Superlattice of three kinds of layer, with ε₁, ε₂, ε₃, ε₄, ε₅, ε₆, ε₇ and ε₈

An infinite stack has layers of kinds A, B and C. A bracket is 1 if the layers that end at i match it, forwards or backwards, and 0 otherwise, where a dot matches any layer. The energy is the sum over i of w = ε₁[B] + ε₂[C] + ε₃[AB] + ε₄[AC] + ε₅[BC] + ε₆[A.B] + ε₇[ABA] + ε₈[C.C]. Bound the least energy per layer, E₀, over all sequences, for (ε₁, ε₂, ε₃, ε₄, ε₅, ε₆, ε₇, ε₈) = (1, −4, 3, −1, 2, 1, −1, 3), (9, 4, 3, −5, −6, 5, 1, 5) and (−4, 1, −3, −1, −1, −2, 2, 1).

A sequence is a walk v → v′ on 9 states, the last two symbols, and w(x) is the cost of appending x. For any function u, u(v′) − u(v) telescopes, so E₀ ≥ min [w + u(v′) − u(v)] over all steps. Any cycle's mean cost is an upper bound, and the best u reaches the minimum mean cycle.

For (1, −4, 3, −1, 2, 1, −1, 3), no step is cheaper than appending C to AA, so E₀ ≥ −4 − 1 = −5. Let fₖ(v) = min [w + fₖ₋₁(v′)], with f₀ = 0, be the least cost of k steps from v.

v | w(A) | w(B) | w(C) | f₁ | f₂ | f₃ | f₄
AA | 0 | 5 | −5 | −5 | −9 | −10 | −12
AB | 2 | 2 | −2 | −2 | −6 | −7 | −9
AC | −1 | 4 | −4 | −4 | −5 | −7 | −11
BA | 1 | 4 | −5 | −5 | −9 | −10 | −12
BB | 4 | 1 | −2 | −2 | −6 | −7 | −9
BC | 0 | 3 | −4 | −4 | −5 | −7 | −11
CA | 0 | 4 | −2 | −2 | −6 | −9 | −10
CB | 3 | 1 | 1 | 1 | −3 | −6 | −7
CC | −1 | 3 | −1 | −1 | −3 | −7 | −10

Cutting the walk into free pieces of k steps gives E₀ ≥ min fₖ/k = −5, −9/2, −10/3, −3. Karp's algorithm finds the cycle (AACC), which gives E₀ ≤ −5/2, leaving gaps of 43%, 34%, 14%, 8.6%. Gaps are relative to the full range of the energy per layer, from the minimum to the maximum mean cycle, 35/6. Take u = min [fₖ + (5/2)k] over k = 0 to 4. Then no excess Δ = w + u(v′) − u(v) + 5/2 is negative:

v | u | Δ(A) | Δ(B) | Δ(C)
AA | −4 | 5/2 | 21/2 | 0
AB | −1 | 3/2 | 9/2 | 0
AC | −3/2 | 3/2 | 8 | 0
BA | −4 | 7/2 | 19/2 | 0
BB | −1 | 7/2 | 7/2 | 0
BC | −3/2 | 5/2 | 7 | 0
CA | −3/2 | 0 | 7 | 1/2
CB | 0 | 3/2 | 5/2 | 2
CC | 0 | 0 | 11/2 | 3/2

Δ vanishes along CC → CA → AA → AC → CC, which repeats (AACC), so E₀ = (ε₂ + ε₄)/2 = −5/2. No other cycle ties. A cheapest fault, …(AACC) ACC (AACC)…, pays 1/2 on CA → AC. Now vary ε₂ alone. As E₀ is concave, certificates at the crossings and limits (not shown) prove the whole table.

a ground state | E₀ | range
(C) | 3 + ε₂ | ε₂ ≤ −8
(ACC) | (1 + 2ε₂)/3 | −8 ≤ ε₂ ≤ −5
(AACC) | (ε₂ − 1)/2 | −5 ≤ ε₂ ≤ −1
(AAC) | (ε₂ − 2)/3 | −1 ≤ ε₂ ≤ 2
(A) | 0 | ε₂ ≥ 2

For (9, 4, 3, −5, −6, 5, 1, 5), no step is cheaper than appending A to AC, so E₀ ≥ −5.

v | w(A) | w(B) | w(C) | f₁ | f₂ | f₃ | f₄
AA | 0 | 17 | −1 | −1 | −6 | −6 | −7
AB | 4 | 14 | −2 | −2 | −2 | −3 | −3
AC | −5 | 8 | 4 | −5 | −5 | −6 | −11
BA | 5 | 12 | −1 | −1 | −6 | −6 | −7
BB | 8 | 9 | −2 | −2 | −2 | −3 | −3
BC | 0 | 3 | 4 | 0 | −1 | −1 | −6
CA | 0 | 12 | 4 | 0 | −1 | −6 | −6
CB | 3 | 9 | 3 | 3 | 2 | −3 | −3
CC | −5 | 3 | 9 | −5 | −5 | −6 | −11

So E₀ ≥ min fₖ/k = −5, −3, −2, −11/4. Karp's algorithm finds the cycle (AAC), which gives E₀ ≤ −2, leaving gaps of 23%, 7.5%, 0, 5.6%. Gaps are relative to the full range, 40/3. Take u = min [fₖ + 2k] over k = 0 to 4. Then no excess Δ = w + u(v′) − u(v) + 2 is negative:

v | u | Δ(A) | Δ(B) | Δ(C)
AA | −2 | 2 | 21 | 0
AB | 0 | 4 | 16 | 0
AC | −3 | 0 | 13 | 6
BA | −2 | 7 | 16 | 0
BB | 0 | 8 | 11 | 0
BC | 0 | 2 | 5 | 3
CA | 0 | 0 | 14 | 3
CB | 0 | 3 | 11 | 5
CC | −3 | 0 | 8 | 11

Δ vanishes along AC → CA → AA → AC, which repeats (AAC), so E₀ = (ε₂ + 2ε₄)/3 = −2. No other cycle ties. A cheapest fault, …(AAC) AAAC (AAC)…, pays 2 on AA → AA. Now vary ε₂ alone.

a ground state | E₀ | range
(C) | 5 + ε₂ | ε₂ ≤ −20
(ACC) | (2ε₂ − 5)/3 | −20 ≤ ε₂ ≤ −5
(AAC) | (ε₂ − 10)/3 | −5 ≤ ε₂ ≤ 10
(A) | 0 | ε₂ ≥ 10

For (−4, 1, −3, −1, −1, −2, 2, 1), no step is cheaper than appending B to AA, so E₀ ≥ −4 − 3 − 2 = −9.

v | w(A) | w(B) | w(C) | f₁ | f₂ | f₃ | f₄
AA | 0 | −9 | 0 | −9 | −15 | −20 | −27
AB | −1 | −6 | 0 | −6 | −11 | −18 | −24
AC | −1 | −7 | 1 | −7 | −11 | −17 | −23
BA | −2 | −7 | 0 | −7 | −13 | −18 | −25
BB | −5 | −4 | 0 | −5 | −12 | −18 | −23
BC | −3 | −5 | 1 | −5 | −10 | −16 | −21
CA | 0 | −7 | 1 | −7 | −13 | −18 | −25
CB | −3 | −4 | 1 | −4 | −10 | −16 | −22
CC | −1 | −5 | 2 | −5 | −9 | −15 | −21

So E₀ ≥ min fₖ/k = −9, −15/2, −20/3, −27/4. Karp's algorithm finds the cycle (ABB), which gives E₀ ≤ −6, leaving gaps of 38%, 19%, 8.3%, 9.4%. Gaps are relative to the full range, 8. Take u = min [fₖ + 6k] over k = 0 to 4. Then no excess Δ = w + u(v′) − u(v) + 6 is negative:

v | u | Δ(A) | Δ(B) | Δ(C)
AA | −3 | 6 | 0 | 8
AB | 0 | 4 | 0 | 6
AC | −1 | 5 | 0 | 8
BA | −1 | 2 | 0 | 6
BB | 0 | 0 | 2 | 6
BC | 0 | 2 | 1 | 7
CA | −1 | 4 | 0 | 7
CB | 0 | 2 | 2 | 7
CC | 0 | 4 | 1 | 8

Δ vanishes along BB → BA → AB → BB, which repeats (ABB), so E₀ = (2ε₁ + 2ε₃ + 2ε₆)/3 = −6. No other cycle ties. A cheapest fault, …(ABB) B (ABB)…, pays 2 on BB → BB. Now vary ε₆ alone.

a ground state | E₀ | range
(AABB) | (2ε₆ − 7)/2 | ε₆ ≤ −7/2
(ABB) | (2ε₆ − 14)/3 | −7/2 ≤ ε₆ ≤ 1
(B) | −4 | ε₆ ≥ 1